Five strictly correlated electrons in a harmonic wire

On a continuous line, ρ is the density of oscillator levels of unit length, occupied by 2 in n = 0, 1 in n = 1 and 2 in n = 2. Pairs at distance d repel with w = exp(−d/5)/d. V is the least mean repulsion of any plan, a joint distribution of the five positions with density ρ.

Bounds on the repulsion are rounded outwards (lower ones down, upper ones up), but the terms of a sum to the nearest. Gaps come from the printed numbers.

Let N(x) be the mean number to the left of x. For falling, convex w, Seidl's plan is optimal (Colombo, De Pascale and Di Marino): draw t uniformly from (0, 1), and put the electrons where N(x) = t, t + 1, t + 2, t + 3 and t + 4. It keeps the count in every interval as steady as whole numbers allow. Here the electrons' territories meet at x = −1.21, −0.31, 0.31 and 1.21.

To bound its energy, cut t into K equal slices. Since w is convex, a pair's mean repulsion in a slice is at least w at its mean distance (Jensen), and at most the chord of w there, drawn across all distances that the positions' ranges allow (w at the least, if they are unbounded). For K = 5, with the chords from unrounded positions:
t | ranges of the positions | mean positions | repulsion ≥ | ≤
0 to 0.2 | −∞ to −2.03, −1.21 to −1.02, −0.31 to −0.18, 0.31 to 0.46, 1.21 to 1.38 | −2.321, −1.116, −0.245, 0.383, 1.294 | 0.652 + 0.318 + 0.215 + 0.134 + 0.965 + 0.494 + 0.256 + 1.404 + 0.478 + 0.915 ≥ 5.83 | 6.56
0.2 to 0.4 | −2.03 to −1.76, −1.02 to −0.83, −0.18 to −0.06, 0.46 to 0.63, 1.38 to 1.56 | −1.89, −0.92, −0.12, 0.54, 1.47 | 0.849 + 0.397 + 0.253 + 0.152 + 1.065 + 0.511 + 0.259 + 1.328 + 0.458 + 0.893 ≥ 6.16 | 6.44
0.4 to 0.6 | −1.76 to −1.56, −0.83 to −0.63, −0.06 to 0.06, 0.63 to 0.83, 1.56 to 1.76 | −1.656, −0.727, 0.000, 0.727, 1.656 | 0.894 + 0.434 + 0.261 + 0.156 + 1.189 + 0.514 + 0.261 + 1.189 + 0.434 + 0.894 ≥ 6.22 | 6.50
0.6 to 0.8 | −1.56 to −1.38, −0.63 to −0.46, 0.06 to 0.18, 0.83 to 1.02, 1.76 to 2.03 | −1.47, −0.54, 0.12, 0.92, 1.89 | 0.893 + 0.458 + 0.259 + 0.152 + 1.328 + 0.511 + 0.253 + 1.065 + 0.397 + 0.849 ≥ 6.16 | 6.44
0.8 to 1 | −1.38 to −1.21, −0.46 to −0.31, 0.18 to 0.31, 1.02 to 1.21, 2.03 to ∞ | −1.294, −0.383, 0.245, 1.116, 2.321 | 0.915 + 0.478 + 0.256 + 0.134 + 1.404 + 0.494 + 0.215 + 0.965 + 0.318 + 0.652 ≥ 5.83 | 6.56

Averaging over the slices, with the last upper bound standing for V in gap/V:
K | V ≥ | V ≤ | gap/V | time
1 | 5.96 | no bound | – | 0.03 s
2 | 6.01 | 9.09 | 51% | 0.03 s
5 | 6.040 | 6.500 | 7.6% | 0.06 s
20 | 6.056 | 6.095 | 0.64% | 0.2 s
100 | 6.0583 | 6.0615 | 0.053% | 1 s
500 | 6.05853 | 6.05889 | 0.0059% | 5 s

The dual certificate is the Kantorovich potential u, whose slope at x is the leftward force from the other electrons when one is at x. With u(−∞) = 0, uncertified and from unrounded positions:
x | ρ | N(x) | the others | u′ | u
−2.5 | 0.16 | 0.040 | −1.2, −0.3, 0.3, 1.2 | 0.91 | 1.22
−2 | 0.61 | 0.218 | −1.0, −0.2, 0.5, 1.4 | 1.50 | 1.81
−1.5 | 1.1 | 0.665 | −0.6, 0.1, 0.9, 1.8 | 1.76 | 2.65
−1 | 1.0 | 1.223 | −2.0, −0.2, 0.5, 1.4 | 1.02 | 3.42
−0.5 | 1.2 | 1.748 | −1.4, 0.1, 1.0, 1.9 | 1.81 | 4.09
0 | 1.7 | 2.500 | −1.7, −0.7, 0.7, 1.7 | 0.00 | 4.74
0.5 | 1.2 | 3.252 | −1.9, −1.0, −0.1, 1.4 | −1.81 | 4.09
1 | 1.0 | 3.777 | −1.4, −0.5, 0.2, 2.0 | −1.02 | 3.42
1.5 | 1.1 | 4.335 | −1.8, −0.9, −0.1, 0.6 | −1.76 | 2.65
2 | 0.61 | 4.782 | −1.4, −0.5, 0.2, 1.0 | −1.50 | 1.81
2.5 | 0.16 | 4.960 | −1.2, −0.3, 0.3, 1.2 | −0.91 | 1.22